Gap between bands 1 and 2 in the continuum model of graphene twisted by 2°

Write wave vectors in the basis of two unit moiré reciprocal vectors, the second 60° anticlockwise of the first, so that G has integer entries and K = (1/3, 1/3). In one valley and in meV, layer 1 has 600 σ·p with p = k + G + K, and layer 2 has 600 σ·p with p = k + G − K. Tunnelling from 2 to 1 is T = Σ (40 + 100 σ·n) exp(iq·r), over q = (−1/3, −1/3), (2/3, −1/3), (−1/3, 2/3), where n is q's direction turned anticlockwise by 90°. Number the bands in order as …, −1, 1, …, continuing from the bare cones. Bound Δ = min E₂(k) − max E₁(k).

Bounds, including those on ‖W‖ and |k| below, are rounded outwards (lower ones down, upper ones up). Percentages and bounds on Δ come from the printed numbers.

T is 40 times one sum of three phases on its diagonal, and 100 times two others off it, and the three sums' squared sizes add up to 9. So W, which is all of H but the kinetic term, has ‖W‖ ≤ 3√(40² + 100²) ≤ 324.

H has no lowest level, so a truncated matrix A gives no bound by itself. In the window |E| < 360, and for |k| ≤ 0.578, an omitted wave keeps a margin d = 600(|G ± K| − 0.578) − 324 − 360. If every d is positive, the omitted block of H − E has an inverse between ±1/d, even while W is being switched on. So by the Schur complement, with N states kept, bands 1 and 2 lie between levels N/2 + 1 and N/2 + 2 of A − R and the same levels of A + R, where R = Σ W|p⟩⟨p|W/d over the omitted states. A bound counts only if it falls inside the window. Where a coarse search puts the edges:

states | least d | E₁ at Γ, in A | certified | E₂ at (1/4, −1/4), in A | certified
24 | 600(√(7/3) − 0.578) − 684 ≈ −114 | 157.11 | no bound | 218.06 | no bound
48 | 600(√(13/3) − 0.578) − 684 ≈ 218 | 156.99 | [156.91, 157.06] | 217.91 | [217.83, 217.97]
108 | 600(√(25/3) − 0.578) − 684 ≈ 701 | 156.988 | [156.987, 156.988] | 217.905 | [217.905, 217.906]

In A, E₁ is too high with 24 states, and E₂ is too high with 24 states. Threefold rotations leave 1/3 of the zone, a polygon with corners Γ = (0, 0), M′ = (1/2, −1/2), M = (0, 1/2), K′ = (2/3, −1/3) and K = (1/3, 1/3).

k | bare cones | E₁ | E₂
Γ | 346, 346 | [156.9, 157.0] | [237.2, 237.3]
M′ | 173, 173 | [71.5, 71.6] | [243.7, 243.8]
K | 0, 346 | [−0.1, 0.1] | [311.7, 311.8]
K′ | 0, 346 | [−0.1, 0.1] | [311.7, 311.8]

A is affine in k. On a triangle, the top Ritz value of A + R in the centre's states up to band 1 is convex, and so greatest at a corner. Six triangles give E₁ ≤ 195.2:

corners | top Ritz value there
Γ, M, (1/6, 1/6) | 193.8, 96.6, 101.9
Γ, (1/3, −1/6), K | 195.2, 122.6, 79.7
Γ, M′, (1/3, −1/6) | 193.8, 96.6, 101.9
(1/6, 1/6), M, K | 101.8, 97.7, 12.9
(1/3, −1/6), M′, K′ | 101.8, 97.7, 12.9
(1/3, −1/6), K′, K | 101.3, 54.2, 123.7

For E₂, add to A − R a large multiple of the projector on the centre's states up to band 1. By its rank, the least eigenvalue is still at most the level that bounds E₂. That is concave, and so least at a corner. Six triangles give E₂ ≥ 186.9:

corners | least eigenvalue there
Γ, M, (1/6, 1/6) | 194.2, 190.9, 237.8
Γ, (1/3, −1/6), K | 186.9, 230.4, 239.2
Γ, M′, (1/3, −1/6) | 194.2, 190.9, 237.8
(1/6, 1/6), M, K | 231.8, 213.2, 304.3
(1/3, −1/6), M′, K′ | 231.8, 213.2, 304.3
(1/3, −1/6), K′, K | 239.2, 268.0, 198.0

Conversely, E₁ ≥ 156.987 at Γ and E₂ ≤ 217.906 at (1/4, −1/4), so Δ ≤ 60.919. The slack is the distance to that, as a share of its size. Now bisect the worst cell repeatedly, each half keeping its parent's bound if that is better.

triangles | max E₁ ≤ | min E₂ ≥ | Δ ≥ | slack | time
6 + 6 | 195.2 | 186.9 | −8.3 | 114% | 0.2 s
24 + 24 | 159.1 | 210.8 | 51.7 | 15% | 1.2 s
100 + 100 | 156.988 | 217.837 | 60.849 | 0.11% | 4.8 s

So 60.849 ≤ Δ ≤ 60.919 meV. Discarding the cells whose bounds rule them out puts the maximum within 0.0012 of Γ and the minimum within 0.073 of (1/4, −1/4), up to symmetry, so the gap is indirect.